Moment hierarchy for a compass–Heisenberg-type model on the NiAs net, J = −0.2

Spins 1/2 with Pauli matrices σ = (X, Y, Z) sit on the infinite NiAs net (octahedral and trigonal-prismatic sites). Its 3D cell has four sites (A1, A2, B1, B2), and B2(1,0,0) is B2 shifted by (1,0,0) cells. Each cell's twelve bonds are equivalent, with K = 1: x-bonds A1–B2, A1–B2(1,0,0), A1–B2(0,−1,0), A2–B1, A2–B1(−1,0,0), A2–B1(0,1,0); y-bonds A1–B1, A1–B1(−1,0,0), A1–B1(0,1,0), A2–B2(0,0,1), A2–B2(1,0,1), A2–B2(0,−1,1).
H = Σ K σᵞᵢσᵞⱼ + J Σ σᵢ·σⱼ counts each bond once, with J = −0.2. Here γ is the bond's own axis. Bound the ground-state energy per site, e.

Bounds and proved ranges are rounded outwards (lower ends down, upper ends up). Gaps and percentages come from the printed numbers.

Let k be the mean of ⟨σᵞσᵞ⟩ over the bonds and c that of ⟨σ·σ⟩ over the bonds. Then e = 3k − 0.6 c. A symmetry that permutes the bonds' axes permutes X, Y and Z with them, by a rotation that includes time reversal if the permutation is odd. One bond is diagonal in Bell states, with levels −0.4, −1.2, 0.8, 0.8. Term by term, e ≥ −3 × 1.2 = −3.6000.

Any state bounds e from above. These repeat a unit along the given cell vectors, perhaps with commuting or disjoint gates on top, so that interval arithmetic can evaluate them on the infinite lattice.
optimized unit | repeated by | e ≤
four unentangled spins | (1,0,0) (0,1,0) (0,0,1) | −1.5 + 10⁻⁶
four spins with 12 commuting gates exp(−iθSᶻSᶻ), one a bond, in local axes | (1,0,0) (0,1,0) (0,0,1) | −1.6533
one 16-site cluster | (2,2,0) (1,0,1) (1,0,−1) | −1.5936
one 16-site cluster joined by four 4-site gates | (2,2,0) (1,0,1) (1,0,−1) | −1.6344

The matrix ⟨P†Q⟩ over any list of operators is positive semidefinite in every state. A ground state averaged over symmetries keeps its energy, so entries can be equated under translations and 24 point operations, and many vanish or coincide by spin symmetries and time reversal. Optimizing over the remaining entries, or moments, is a semidefinite program, whose dual certificate is verified in interval arithmetic. Lists are centred on A1 and B1, with 1 included, and reach is the sum of an operator's sites' distances from the centre, in bonds. For example, with A1, B2, B1, B2(1,0,0) as sites 0 to 3, the matrix's real part includes
P \ Q | X₀ | X₁ | X₂ | iZ₀Y₂ | iZ₀Y₃
X₀ | 1 | k | ⟨X₀X₂⟩ | k | ⟨X₀X₂⟩
X₁ | k | 1 | ⟨X₁X₂⟩ | 0 | 0
X₂ | ⟨X₀X₂⟩ | ⟨X₁X₂⟩ | 1 | −⟨Z₀Z₂⟩ | 0
iZ₀Y₂ | k | 0 | −⟨Z₀Z₂⟩ | 1 | ⟨Y₂Y₃⟩
iZ₀Y₃ | ⟨X₀X₂⟩ | 0 | 0 | ⟨Y₂Y₃⟩ | 1

rung | operators added (how many at each centre) | moments | e ≥ | relative gap to −1.6533 | uncertified k, c | seconds
1 | X, Y, Z to reach 1 (21+21); H's own bond strings to reach 1 (18+18) | 15 | −1.8890 | 14% | −0.58, 0.25 | <0.1
2 | X, Y, Z to reach 2 (81+75) | 66 | −1.8890 | 14% | −0.58, 0.25 | <0.1
3 | other Pauli strings on bonds to reach 1 (36+36) | 66 | −1.7886 | 8.2% | −0.57, 0.13 | 0.1
4 | products of spins two steps apart to reach 2 (315+297) | 1026 | −1.7359 | 5.0% | −0.56, 0.11 | 1
5 | three-spin products to reach 2 (405+405) | 1026 | −1.7304 | 4.7% | −0.55, 0.12 | 2
6 | H's own bond strings to reach 3 (108+108); other Pauli strings on bonds to reach 3 (216+216) | 3763 | −1.7141 | 3.7% | −0.55, 0.12 | 25
Three-spin products live on connected triples.

Starting from rung 5's −1.7304, each group of operators is either dropped or extended by one shell, and the extensions' gains were used to choose rung 6:
operators | e ≥ if dropped | next reach (how many) | moments | e ≥ if extended
X, Y, Z | −1.7304 | not run | – | –
H's own bond strings | −1.7304 | 3 (108+108) | 2271 | −1.7255
other Pauli strings on bonds | −1.7304 | 3 (216+216) | 2638 | −1.7142
products of spins two steps apart | −1.7781 | not run | – | –
three-spin products | −1.7359 | not run | – | –
Dropping products of spins two steps apart costs most, 0.0477 or 62% of that rung's gap. Of the extensions that were run, that of other Pauli strings on bonds gains most, 0.0162 or 21% of that rung's gap. Adding other Pauli strings on bonds gained 0.1004 at first, but none of that is lost by dropping them now.

Rung 6 raises the −3.6000 found by hand to −1.7141, with a separate certificate that isn't printed. So −1.7141 ≤ e ≤ −1.6533, which is 0.1533 to 0.2141 below the unentangled state's −1.5. Diagonalizing 16 sites with periods (2,0,0) (1,2,0) (0,0,1) gives an uncertified −1.7285, which the lower bound rules out for the infinite lattice. Minimizing and maximizing a mean under rung 5 and e ≤ −1.6533 bounds it too.
symmetry-averaged mean | rung 6, uncertified | best trial state | proved range
k | −0.548 | −0.533 | −0.572 to −0.494
c | 0.115 | 0.089 | −0.104 to 0.284

At other values of J, rung 5 and a state with commuting gates, its repeating unit and angles chosen afresh for each row, give these bounds, beside the rung's uncertified means:
J | e ≥ | e ≤ | relative gap | k | c
−0.8 | −2.6105 | −2.5793 | 1.2% | −0.15 | 0.89
−0.6 | −2.1071 | −2.0315 | 3.7% | −0.25 | 0.75
−0.4 | −1.8304 | −1.7238 | 6.2% | −0.53 | 0.21
0 | −1.7281 | −1.6215 | 6.6% | −0.58 | −0.58
0.2 | −2.3979 | −2.2955 | 4.5% | −0.56 | −1.20
0.6 | −3.8733 | −3.6854 | 5.1% | −0.54 | −1.24